Sturm sequences for a spin 7/2 with anisotropy in a tilted field

A spin 7/2 has H = D(Sᶻ)² + bSᶻ − 2hSˣ. Enclose the two lowest levels E₀ and E₁ for
  (a) D = 1, b = 2, h = 3
  (b) D = 3, b = 8, h = 3
  (c) D = 2, b = −6, h = 1

Bounds are rounded outwards (lower ones down, upper ones up), and square roots are rounded up. Percentages come from the rounded numbers as printed, and are rounded up.

(a) In the states with Sᶻ = k − 7/2, for k = 0 to 7, H is tridiagonal, and the squared element from k to k + 1 is cₖ = h²(k + 1)(7 − k). The diagonal is d = (5.25, 1.25, −0.75, −0.75, 1.25, 5.25, 11.25, 19.25), and c = (63, 108, 135, 144, 135, 108, 63). With √c ≤ (8, 10.4, 11.7, 12, 11.7, 10.4, 8), Gershgorin gives E₀ ≥ −24.45. Gaussian elimination writes H − E as a sum of squares, weighted by the pivots q₀ = d₀ − E and qₖ₊₁ = dₖ₊₁ − E − cₖ/qₖ. By Sylvester's law of inertia, as many are negative as there are levels below E. They are exact fractions, shown rounded:
E | pivots (rounded) | levels below E
−20.2 | 25.45, 18.97, 13.76, 9.64, 6.51, 4.71, 8.51, 32.05 | 0
−20.1 | 25.35, 18.86, 13.63, 9.44, 6.10, 3.21, −2.25, 67.30 | 1
−11.6 | 16.85, 9.11, −1.00, 145.36, 11.86, 5.47, 3.09, 10.49 | 1
−11.5 | 16.75, 8.99, −1.26, 117.47, 11.52, 5.04, 1.30, −17.62 | 2
So −20.2 < E₀ < −20.1 and −11.6 < E₁ < −11.5. E₁ − E₀ is 8.6 to within 1.2%.

(b) The diagonal is d = (8.75, −1.25, −5.25, −3.25, 4.75, 18.75, 38.75, 64.75), and c = (63, 108, 135, 144, 135, 108, 63). With √c ≤ (8, 10.4, 11.7, 12, 11.7, 10.4, 8), Gershgorin gives E₀ ≥ −27.35.
E | pivots (rounded) | levels below E
−22 | 30.75, 18.70, 10.97, 6.45, 4.42, 10.22, 50.18, 85.49 | 0
−21.9 | 30.65, 18.59, 10.84, 6.20, 3.42, 1.15, −33.38, 88.54 | 1
−9.9 | 18.65, 5.27, −15.84, 15.18, 5.16, 2.49, 5.29, 62.75 | 1
−9.8 | 18.55, 5.15, −16.41, 14.78, 4.81, 0.46, −184.98, 74.89 | 2
So −22 < E₀ < −21.9 and −9.9 < E₁ < −9.8. E₁ − E₀ is 12.1 to within 0.9%.

(c) The diagonal is d = (45.5, 27.5, 13.5, 3.5, −2.5, −4.5, −2.5, 3.5), and c = (7, 12, 15, 16, 15, 12, 7). With √c ≤ (2.7, 3.5, 3.9, 4, 3.9, 3.5, 2.7), Gershgorin gives E₀ ≥ −11.9.
E | pivots (rounded) | levels below E
−9.3 | 54.80, 36.67, 22.47, 12.13, 5.48, 2.06, 0.98, 5.69 | 0
−9.2 | 54.70, 36.57, 22.37, 12.03, 5.37, 1.91, 0.41, −4.53 | 1
−4.1 | 49.60, 31.46, 17.22, 6.73, −0.78, 18.88, 0.96, 0.34 | 1
−4 | 49.50, 31.36, 17.12, 6.62, −0.92, 15.88, 0.74, −1.90 | 2
So −9.3 < E₀ < −9.2 and −4.1 < E₁ < −4. E₁ − E₀ is 5.2 to within 2.0%.